Local energies for a lattice exciton on a graph of five sites and seven bonds

The bonds ⟨ij⟩ are 1–2, 1–3, 1–4, 2–3, 2–4, 3–4, 4–5. An electron hops with amplitude −t and a hole with −t′. They have energy U on the same site and V on bonded sites. Enclose the lowest eigenvalue E₀ for
  (a) t = 1; t′ = 1; U = −12; V = −1
  (b) t = 2; t′ = 1; U = −2; V = −2
  (c) t = 2 on 1–2, 1–3, 2–3 and 1 elsewhere; t′ = 3 on 4–5, 4 on 1–2, 1–3, 2–3 and 1 elsewhere; U = −2; V = 0

Bounds are rounded outwards (lower ones down, upper ones up). Percentages come from the rounded numbers as printed.

(a) Let ψ depend on the particles' sites, in the order named. No off-diagonal element is positive, so by Perron–Frobenius some ground state is nonnegative and has every symmetry. Up to the site permutations (1 2 3) and (1 2), the amplitudes (with their weights) are ψ₁ on [1,1] (3), ψ₂ on [1,2] (6), ψ₃ on [1,4] (3), ψ₄ on [1,5] (3), ψ₅ on [4,1] (3), ψ₆ on [4,4] (1), ψ₇ on [4,5] (1), ψ₈ on [5,1] (3), ψ₉ on [5,4] (1), ψ₁₀ on [5,5] (1). The weight w counts the configurations that share an amplitude. H is symmetric for the squared norm Σ wψ², and ⟨H⟩ = Σ wψ(Hψ)/Σ wψ². On the amplitudes, H acts as
  (Hψ)₁ = −12ψ₁ − 4ψ₂ − ψ₃ − ψ₅
  (Hψ)₂ = −2ψ₁ − 3ψ₂ − ψ₃ − ψ₅
  (Hψ)₃ = −ψ₁ − 2ψ₂ − 3ψ₃ − ψ₄ − ψ₆
  (Hψ)₄ = −ψ₃ − 2ψ₄ − ψ₇
  (Hψ)₅ = −ψ₁ − 2ψ₂ − 3ψ₅ − ψ₆ − ψ₈
  (Hψ)₆ = −3ψ₃ − 3ψ₅ − 12ψ₆ − ψ₇ − ψ₉
  (Hψ)₇ = −3ψ₄ − ψ₆ − ψ₇ − ψ₁₀
  (Hψ)₈ = −ψ₅ − 2ψ₈ − ψ₉
  (Hψ)₉ = −ψ₆ − 3ψ₈ − ψ₉ − ψ₁₀
  (Hψ)₁₀ = −ψ₇ − ψ₉ − 12ψ₁₀
The row sums are −18, −7, −8, −4, −8, −20, −6, −4, −6, −14, so E₀ ≥ −20 (Gershgorin).

For any positive ψ, the lowest level is a weighted average of the entry-by-entry ratios Hψ/ψ, as the overlap of ψ with that nonnegative ground state shows. So the least ratio is a lower bound (Barta), while ⟨H⟩ is an upper bound. ψ = (3, 1, 1, 1, 1, 4, 1, 1, 1, 1) gives Hψ = (−42, −11, −13, −4, −13, −56, −9, −4, −9, −14), with ratios −14, −11, −13, −4, −13, −14, −9, −4, −9, −14. The least gives E₀ ≥ −14, and ⟨H⟩ = (−378 − 66 − 39 − 12 − 39 − 224 − 9 − 12 − 9 − 14)/(27 + 6 + 3 + 3 + 3 + 16 + 1 + 3 + 1 + 1) = −401/32 ≤ −12.5312.

ψ = (15, 4, 4, 1, 4, 18, 2, 1, 2, 3) gives Hψ = (−204, −50, −54, −8, −54, −244, −26, −8, −26, −40), with ratios of about −13.6, −12.5, −13.5, −8, −13.5, −13.56, −13, −8, −13, −13.33. The least gives E₀ ≥ −68/5 = −13.6, and ⟨H⟩ = (−9180 − 1200 − 648 − 24 − 648 − 4392 − 52 − 24 − 52 − 120)/(675 + 96 + 48 + 3 + 48 + 324 + 4 + 3 + 4 + 9) = −8170/607 ≤ −13.4596.

Hence −13.6 ≤ E₀ ≤ −13.4596, a gap of 9.6% of the trial energy's depth below the best unsymmetrized configuration (at −12). Numerically (uncertified) E₀ ≈ −13.4818, so the lower bound has 84% of the slack.

(b) Now
  (Hψ)₁ = −2ψ₁ − 6ψ₂ − ψ₃ − 2ψ₅
  (Hψ)₂ = −3ψ₁ − 5ψ₂ − ψ₃ − 2ψ₅
  (Hψ)₃ = −ψ₁ − 2ψ₂ − 6ψ₃ − ψ₄ − 2ψ₆
  (Hψ)₄ = −ψ₃ − 4ψ₄ − 2ψ₇
  (Hψ)₅ = −2ψ₁ − 4ψ₂ − 4ψ₅ − ψ₆ − 2ψ₈
  (Hψ)₆ = −6ψ₃ − 3ψ₅ − 2ψ₆ − ψ₇ − 2ψ₉
  (Hψ)₇ = −6ψ₄ − ψ₆ − 2ψ₇ − 2ψ₁₀
  (Hψ)₈ = −2ψ₅ − 2ψ₈ − ψ₉
  (Hψ)₉ = −2ψ₆ − 3ψ₈ − 2ψ₉ − ψ₁₀
  (Hψ)₁₀ = −2ψ₇ − ψ₉ − 2ψ₁₀
The row sums are −11, −11, −12, −7, −13, −14, −11, −5, −8, −5, so E₀ ≥ −14.

ψ = (4, 4, 5, 2, 5, 6, 3, 2, 2, 1) gives Hψ = (−47, −47, −56, −19, −54, −64, −26, −16, −23, −10), with ratios of about −11.75, −11.75, −11.2, −9.5, −10.8, −10.67, −8.67, −8, −11.5, −10. The least gives E₀ ≥ −47/4 = −11.75, and ⟨H⟩ = (−564 − 1128 − 840 − 114 − 810 − 384 − 78 − 96 − 46 − 10)/(48 + 96 + 75 + 12 + 75 + 36 + 9 + 12 + 4 + 1) = −2035/184 ≤ −11.0597.

ψ = (14, 14, 16, 4, 15, 17, 5, 4, 6, 2) gives Hψ = (−158, −158, −176, −42, −169, −192, −55, −44, −60, −20), with ratios of about −11.29, −11.29, −11, −10.5, −11.27, −11.29, −11, −11, −10, −10. The least gives E₀ ≥ −192/17 ≥ −11.2942, and ⟨H⟩ = (−6636 − 13272 − 8448 − 504 − 7605 − 3264 − 275 − 528 − 360 − 40)/(588 + 1176 + 768 + 48 + 675 + 289 + 25 + 48 + 36 + 4) ≤ −11.1927.

Hence −11.2942 ≤ E₀ ≤ −11.1927, a gap of 1.1% of the trial energy's depth below the best unsymmetrized configuration (at −2). Numerically E₀ ≈ −11.2000, so the lower bound has 93% of the slack.

(c) Now
  (Hψ)₁ = −2ψ₁ − 12ψ₂ − ψ₃ − ψ₅
  (Hψ)₂ = −6ψ₁ − 6ψ₂ − ψ₃ − ψ₅
  (Hψ)₃ = −ψ₁ − 2ψ₂ − 4ψ₃ − 3ψ₄ − ψ₆
  (Hψ)₄ = −3ψ₃ − 4ψ₄ − ψ₇
  (Hψ)₅ = −ψ₁ − 2ψ₂ − 8ψ₅ − ψ₆ − ψ₈
  (Hψ)₆ = −3ψ₃ − 3ψ₅ − 2ψ₆ − 3ψ₇ − ψ₉
  (Hψ)₇ = −3ψ₄ − 3ψ₆ − ψ₁₀
  (Hψ)₈ = −ψ₅ − 8ψ₈ − ψ₉
  (Hψ)₉ = −ψ₆ − 3ψ₈ − 3ψ₁₀
  (Hψ)₁₀ = −ψ₇ − 3ψ₉ − 2ψ₁₀
The row sums are −16, −14, −11, −8, −13, −12, −7, −10, −7, −6, so E₀ ≥ −16.

ψ = (6, 5, 3, 1, 3, 2, 1, 1, 1, 1) gives Hψ = (−78, −72, −33, −14, −43, −26, −10, −12, −8, −6), with ratios of about −13, −14.4, −11, −14, −14.33, −13, −10, −12, −8, −6. The least gives E₀ ≥ −72/5 = −14.4, and ⟨H⟩ = (−1404 − 2160 − 297 − 42 − 387 − 52 − 10 − 36 − 8 − 6)/(108 + 150 + 27 + 3 + 27 + 4 + 1 + 3 + 1 + 1) = −4402/325 ≤ −13.5446.

ψ = (19, 17, 7, 3, 11, 6, 3, 3, 2, 1) gives Hψ = (−260, −234, −96, −36, −150, −77, −28, −37, −18, −11), with ratios of about −13.68, −13.76, −13.71, −12, −13.64, −12.83, −9.33, −12.33, −9, −11. The least gives E₀ ≥ −234/17 ≥ −13.7648, and ⟨H⟩ = (−14820 − 23868 − 2016 − 324 − 4950 − 462 − 84 − 333 − 36 − 11)/(1083 + 1734 + 147 + 27 + 363 + 36 + 9 + 27 + 4 + 1) ≤ −13.6706.

Hence −13.7648 ≤ E₀ ≤ −13.6706, a gap of 0.81% of the trial energy's depth below the best unsymmetrized configuration (at −2). Numerically E₀ ≈ −13.6884, so the lower bound has 81% of the slack.